Bounds on the pair-binding energy of a ring of 9 sites with bonds to first and second neighbours in the attractive Hubbard model

The nine sites have one orbital each, and the 18 bonds are 1–2–…–9, 1–3, 1–8, 1–9, 2–4, 2–9, 3–5, 4–6, 5–7, 6–8 and 7–9. The Hamiltonian is H = −t Σ hᵢⱼ + U Σ nᵢ↑nᵢ↓, where hᵢⱼ = Σσ (c†ᵢσ cⱼσ + h.c.) hops along a bond. Here t = −1 and U = −2, so energies are in units of |t|.

E(N) is the lowest energy of this finite lattice model with N electrons and any spin. We bound Δ = E(10) + E(8) − 2E(9).

Bounds are rounded outwards (lower ones down, upper ones up). Differences and percentages come from the printed numbers.

The one-electron levels are −2 (twice), −1.5321 (twice), −0.3473 (twice), 1.8794 (twice) and 4, so nine free electrons leave an open shell, with one in the two orbitals at −0.3473.

energy | N = 8 | N = 9 | N = 10 | second difference
free electrons | −14.1284 | −14.4757 | −14.8230 | 0.0000
least interaction energy | −8 | −8 | −10 | −2
best determinant found (upper bounds) | −17.683 | −18.945 | −20.537 | −0.330
Lanczos vector (upper bounds) | −18.259 | −19.399 | −21.105 | −0.566

The Lanczos vectors have spins 0, 1/2 and 0. To prove Δ < 0, a lower bound on E(9) must exceed the mean of its neighbours' upper bounds, −19.682. For each N we minimize ⟨H⟩ over moments for which ⟨A†B⟩ is a positive semidefinite matrix and ⟨A†(Σnᵢ − N)⟩ = 0, averaging over the 18 permutations of the sites that preserve H, and verify the dual solution in interval arithmetic. For N = 9 every multiplet has a member with total Sᶻ = ½, so that is fixed too. Rung 0 draws A and B from 1, cᵢσ, nᵢ, nᵢ↑nᵢ↓, cᵢ↑cᵢ↓ and the spins Sᵢ, and each later rung adds a family, all together with adjoints, spin-rotated images and i ↔ j.

rung | added | most moments | seconds | E(8) ≥ | E(9) ≥ | E(10) ≥ | Δ ≥ | Δ ≤
0 | – | 43 | 0.1 | −22.129 | −22.476 | −24.823 | −8.154 | 5.588
1 | nᵢ↓cᵢ↑ on the 9 sites | 59 | 0.1 | −18.721 | −20.111 | −21.811 | −1.734 | 0.858
2 | c†ⱼ↓cᵢ↑cᵢ↓ on the 18 bonds | 189 | 0.3 | −18.628 | −19.927 | −21.681 | −1.511 | 0.490
3 | nᵢcⱼ↑ on the 18 bonds | 391 | 0.9 | −18.397 | −19.616 | −21.314 | −0.913 | −0.132
4 | c†ᵢσ cⱼσ′ and cᵢσ cⱼσ′ on the 18 bonds | 571 | 1.7 | −18.396 | −19.615 | −21.309 | −0.907 | −0.134
5 | c†ₖ↓cᵢ↑cᵢ↓ on the 18 pairs i, k two bonds apart | 823 | 3.6 | −18.342 | −19.563 | −21.255 | −0.799 | −0.238
6 | nᵢcₖ↑ on the 18 pairs i, k two bonds apart | 931 | 7.4 | −18.311 | −19.515 | −21.216 | −0.729 | −0.334
7 | Sᶻᵢcⱼ↑ + S⁻ᵢcⱼ↓ on the 18 bonds | 1364 | 21 | −18.291 | −19.489 | −21.179 | −0.672 | −0.386

Rung 3 is the first to prove Δ < 0, so no chemical potential makes N = 9 the ground state. Moving one electron between two separate copies that hold 9 each lowers their total energy by 0.386 to 0.672. Rung 6 shows that the determinants' −0.330 is too high. The last brackets on the three energies are 0.032, 0.090 and 0.074 wide, which makes that on Δ 0.286 wide, or 51% of the trial states' |Δ|.

Rung 7 gives these bounds when it is told less about the sector. With only the mean number fixed, it admits an equal mixture of 8 and 10 electrons, so no list of operators could prove Δ < 0.

rung 7 with | E(8) ≥ | E(9) ≥ | E(10) ≥ | Δ ≥ | Δ ≤
no condition on Sᶻ | −18.291 | −19.785 | −21.179 | −0.672 | 0.206
only ⟨Σnᵢ⟩ = N | −18.291 | −19.785 | −21.179 | −0.672 | 0.206

These are some of the last rung's uncertified moments, with the symmetry-averaged trial states' in brackets.

moment | N = 8 | N = 9 | N = 10
⟨n₁⟩ | 0.889 (0.889) | 1.000 (1.000) | 1.111 (1.111)
Σ⟨nᵢ↑nᵢ↓⟩ | 2.393 (2.355) | 2.779 (2.693) | 3.434 (3.385)

Around other electron numbers, rung 7 gives:

N | E(N) ≥ | E(N) ≤ | Δ ≥ | trial Δ | Δ ≤
5 | −11.468 | −11.361 | – | – | –
6 | −13.998 | −13.937 | 0.581 | 0.778 | 0.900
7 | −15.825 | −15.735 | −0.819 | −0.726 | −0.546
8 | −18.291 | −18.259 | 1.204 | 1.384 | 1.448
9 | −19.489 | −19.399 | −0.672 | −0.566 | −0.386
10 | −21.179 | −21.105 | 0.504 | 0.639 | 0.787
11 | −22.217 | −22.172 | −0.692 | −0.608 | −0.518
12 | −23.857 | −23.847 | 2.232 | 2.303 | 2.323
13 | −23.245 | −23.219 | – | – | –